Effective mass along ∇x from the ground state's density, in a tetragonal lattice with space group P4/ncc

In the infinite continuum, H = −∇² + (∇²√ρ)/√ρ has ground state √ρ, where

ρ = 1 − 0.4 C₁ − 0.2 C₂
C₁ = sin x sin 2z + sin y sin 2z
C₂ = sin 2x cos y sin z − cos x sin 2y sin z

The coordinates are the phases of the reciprocal basis vectors, in which ∇² = ∂x² + ∂y² + 0.25∂z². For small k along ∇x the lowest band is φ|k|². Bound φ = m/m*, which is also a mean-field condensate's superfluid fraction at this density.

Bounds are rounded outwards (lower ones down, upper ones up). Percentages come from the printed numbers.

For periodic u, the state √ρ exp(iκ(x + u)) has energy κ²J, where J = ⟨ρ|∇(x + u)|²⟩ is a mean over the cell. The best u is exact to order κ², so φ = min J. Subdividing the cell proves 0.19 ≤ ρ ≤ 1.81, so φ ≥ 0.19. By Cauchy–Schwarz, any conserved current also gives a lower bound. A uniform one gives φ ≥ 1/⟨1/ρ⟩ ≥ 0.88, and straight streamlines (Leggett) the mean of each line's harmonic mean, φ ≥ 0.94. At fixed x, ρ averages to 1, so no u(x) improves on φ ≤ 1.

Any u has a residual r = ∇·ρ∇(x + u), and correcting it would lower J by exactly ⟨r (−∇·ρ∇)⁻¹ r⟩. Replacing ρ there by its extremes puts the minimum between J − R/0.19 and J − R/1.81, where R = ⟨r (−∇²)⁻¹ r⟩. These 31 waves are needed, with −∇²f = tf:

wave | t | mean square
f₁ = cos x sin 2z | 2 | 1/4
f₂ = cos 2x cos y sin z | 5.25 | 1/8
f₃ = sin x sin 2y sin z | 5.25 | 1/8
f₄ = cos x sin y | 2 | 1/4
f₅ = sin x cos y cos z | 2.25 | 1/8
f₆ = cos x sin y cos 2z | 3 | 1/8
f₇ = sin 2x | 4 | 1/2
f₈ = sin x cos y cos 3z | 4.25 | 1/8
f₉ = sin 2y cos z | 4.25 | 1/4
f₁₀ = sin 2x cos 2z | 5 | 1/4
f₁₁ = cos x sin y cos 4z | 6 | 1/8
f₁₂ = sin 2y cos 3z | 6.25 | 1/4
f₁₃ = sin 2x cos 4z | 8 | 1/4
f₁₄ = cos 2x sin 2y cos z | 8.25 | 1/8
f₁₅ = cos 3x sin y | 10 | 1/4
f₁₆ = cos x sin 3y | 10 | 1/4
f₁₇ = sin 3x cos y cos z | 10.25 | 1/8
f₁₈ = cos 2x sin 2y cos 3z | 10.25 | 1/8
f₁₉ = sin x cos 3y cos z | 10.25 | 1/8
f₂₀ = cos 3x sin y cos 2z | 11 | 1/8
f₂₁ = cos x sin 3y cos 2z | 11 | 1/8
f₂₂ = sin 3x cos y cos 3z | 12.25 | 1/8
f₂₃ = sin x cos 3y cos 3z | 12.25 | 1/8
f₂₄ = sin 4x | 16 | 1/2
f₂₅ = sin 4x cos 2z | 17 | 1/4
f₂₆ = cos 3x sin 3y | 18 | 1/4
f₂₇ = cos 3x sin 3y cos 2z | 19 | 1/8
f₂₈ = sin 4x cos 2y | 20 | 1/4
f₂₉ = sin 2x cos 4y | 20 | 1/4
f₃₀ = sin 4x cos 2y cos 2z | 21 | 1/8
f₃₁ = sin 2x cos 4y cos 2z | 21 | 1/8

∇x·∇C₁ = f₁ and ∇x·∇C₂ = 2 f₂ + f₃. So u = 0 has r = −0.4 f₁ − 0.4 f₂ − 0.2 f₃ and R = 0.4²×(1/4)/2 + 0.4²×(1/8)/5.25 + 0.2²×(1/8)/5.25 ≈ 0.02476, giving 0.869 ≤ φ ≤ 0.987, which gains nothing from below. Next vary u in f₁, f₂ and f₃.

−∇·(C₁∇f₁) = (1/2) f₄ + (1/2) f₇ − (3/2) f₁₁ − f₁₃
−∇·(C₂∇f₁) = −(1/8) f₅ − (1/8) f₈ − (1/8) f₉ + (3/8) f₁₂ − (5/8) f₁₄ + (7/8) f₁₇ + (7/8) f₁₈ − (9/8) f₂₂
−∇·(C₁∇f₂) = −(11/16) f₅ + (15/16) f₈ + (23/16) f₁₄ + (27/16) f₁₇ − (27/16) f₁₈ − (31/16) f₂₂
−∇·(C₂∇f₂) = −(1/8) f₄ + (3/16) f₆ − (5/8) f₁₅ − (5/8) f₁₆ + (11/16) f₂₀ + (11/16) f₂₁ + f₂₄ − (17/16) f₂₅ − (9/8) f₂₆ + (19/16) f₂₇ + (5/4) f₂₈ − (21/16) f₃₀
−∇·(C₁∇f₃) = (11/16) f₅ − (15/16) f₈ + (15/16) f₉ − (19/16) f₁₂ − (23/16) f₁₄ + (27/16) f₁₈ − (27/16) f₁₉ + (31/16) f₂₃
−∇·(C₂∇f₃) = (1/8) f₄ − (3/16) f₆ − (1/4) f₇ + (5/16) f₁₀ − (5/8) f₁₅ + (5/8) f₁₆ + (11/16) f₂₀ − (11/16) f₂₁ − (9/8) f₂₆ + (19/16) f₂₇ + (5/4) f₂₉ − (21/16) f₃₁

With coefficients c₁, c₂ and c₃, J = 1 + 0.2 c₁ + 0.1 c₂ + 0.05 c₃ + 0.5 c₁² + 0.65625 c₂² + 0.65625 c₃². Near its minimum, u = −0.2 f₁ − 0.08 f₂ − 0.04 f₃ has J ≈ 0.97525 and
r = 0.02 f₂ + 0.01 f₃ − 0.039 f₄ + 0.016 f₅ − 0.0015 f₆ − 0.038 f₇ − 0.01 f₈ − 0.01 f₉ − 0.0025 f₁₀ + 0.12 f₁₁ + 0.004 f₁₂ + 0.08 f₁₃ + 0.002 f₁₄ + 0.015 f₁₅ + 0.005 f₁₆ − 0.089 f₁₇ − 0.008 f₁₈ + 0.027 f₁₉ − 0.0165 f₂₀ − 0.0055 f₂₁ + 0.107 f₂₂ − 0.031 f₂₃ − 0.016 f₂₄ + 0.017 f₂₅ + 0.027 f₂₆ − 0.0285 f₂₇ − 0.02 f₂₈ − 0.01 f₂₉ + 0.021 f₃₀ + 0.0105 f₃₁.
Then R ≈ 0.001187 (its largest parts being 25% from f₁₁, 17% from f₁₃ and 16% from f₄), so 0.9690 ≤ φ ≤ 0.9746. The best u has the symmetry of ∇x·∇ρ, and all such waves up to a cutoff give:

symmetrized waves in u | J ≤ | φ ≥ | φ ≤ | width/(1 − φ) | time
13 with t ≤ 5.25 | 0.9749 | 0.9705 | 0.9744 | 15% | 0.9 ms
32 with t ≤ 10 | 0.9742 | 0.9726 | 0.9741 | 5.7% | 0.9 ms
71 with t ≤ 17 | 0.97391 | 0.97365 | 0.97389 | 0.92% | 9 ms
163 with t ≤ 29 | 0.973854 | 0.973835 | 0.973852 | 0.065% | 3 ms
367 with t ≤ 50 | 0.97384940 | 0.97384880 | 0.97384934 | 0.0021% | 24 ms

So 1.02685288 ≤ m*/m ≤ 1.02685345. Second order in ρ − 1 gives 1 − 0.02476, which is provably too high, by about 5.3% of 1 − φ. Along ∇z, φ lies in [0.9564, 0.9565], so that direction is heavier.

Changing the modulation gives:

ρ | second order | certified φ
1 − 0.2 C₁ − 0.1 C₂ | 0.9938 | [0.9937, 0.9938]
1 − 0.2 C₂ | 0.9952 | [0.9951, 0.9952]
1 − 0.4 C₁ | 0.9800 | [0.9789, 0.9790]